Quantum Max Cut on a graph with 6 vertices and 13 edges

On 6 qubits, hᵢⱼ = (1 − SWAPᵢⱼ)/2 projects on a singlet. Bound the top eigenvalue λ of Σ hᵢⱼ over the 13 edges 1–2, 1–3, 1–5, 2–3, 2–4, 2–5, 2–6, 3–4, 3–5, 3–6, 4–5, 4–6, 5–6.

Bounds are rounded outwards (lower ones down, upper ones up). Percentages come from the printed bounds, and the share of λ that the matching achieves is rounded down.

Any state's score bounds λ from below. A maximum cut, {1,4,6} | {2,3,5}, misses 2–3, 2–5, 3–5, 4–6, and scores 9/2 as a product state. Singlets on the matching 1–5, 2–6, 3–4 leave 1/4 on the other edges, and score 3 + 10/4 = 5.5.

From above, a star of d edges has Σh ≤ (d+1)/2, so the positive parts of 2⟨h⟩ − 1 form a fractional matching. Its dual, yᵢ + yⱼ ≥ 1 with y = 1/2 on every vertex, gives λ ≤ (13 + 3)/2 = 8.

Squares of Hermitian operators are nonnegative, and expand by h² = h and {hᵢⱼ, hᵢₖ} = (hᵢⱼ + hᵢₖ − hⱼₖ)/2. Images are under the 12 symmetries generated by (3 5), (4 6) and (2 3).
  (2 − (h₁₂ + h₁₃ + h₁₅))² = 4 − 2(h₁₂ + h₁₃ + h₁₅) − 0.5(h₂₃ + h₂₅ + h₃₅), weight 1
  (2 − (h₁₂ + h₂₃ + h₂₄ + h₂₅ + h₂₆))² = 4 − (h₁₂ + h₂₃ + h₂₄ + h₂₅ + h₂₆) − 0.5(h₁₃ + h₁₄ + h₁₅ + h₁₆ + h₃₄ + h₃₅ + h₃₆ + h₄₅ + h₄₆ + h₅₆), weight 2, 3 images
  (2 − (h₂₄ + h₃₄ + h₄₅ + h₄₆))² = 4 − 1.5(h₂₄ + h₃₄ + h₄₅ + h₄₆) − 0.5(h₂₃ + h₂₅ + h₂₆ + h₃₅ + h₃₆ + h₅₆), weight 1, 2 images
The weighted sum is ≥ 0, with constant 4 + 3×2×4 + 2×4 = 36. Dropping non-edges, each coefficient of −h should reach 6:
  1–2, 1–3, 1–5: 2 + 2×1 + 2×2×0.5 = 6
  2–3, 2–5, 3–5: 3×0.5 + 2×2×1 + 2×0.5 = 6.5
  2–4, 2–6, 3–4, 3–6, 4–5, 5–6: 2×1 + 2×2×0.5 + 1.5 + 0.5 = 6
  4–6: 3×2×0.5 + 2×1.5 = 6
So λ ≤ 36/6 = 6.

An eigenstate of total spin 0 attains this, so λ = 6 exactly, and the stars are 33% off. At level k of a hierarchy, a semidefinite program finds the best sum of squares of degree-k polynomials in Paulis or swaps:
  Pauli level 1 (5 moments): λ ≤ 7.0001, 17% off
  swap level 1 (13 moments): λ ≤ 6.00001, <0.001% off

Total spin 3 scores 0. For each lower total spin S, the top eigenvalue, and its bound from swap level 1 with ⟨hS²⟩ = S(S+1)⟨h⟩ imposed:
  S = 2, irrep [5,1], dimension 6 − 1 = 5: 3; bound 3.001
  S = 1, irrep [4,2], dimension 15 − 6 = 9: 5; bound 5.001
  S = 0, irrep [3,3], dimension 20 − 15 = 5: 6; bound 6.001
Only S = 0 has a bound reaching λ.

By the printed squares alone, the matching achieves 5.5/6 ≥ 91.6% of λ.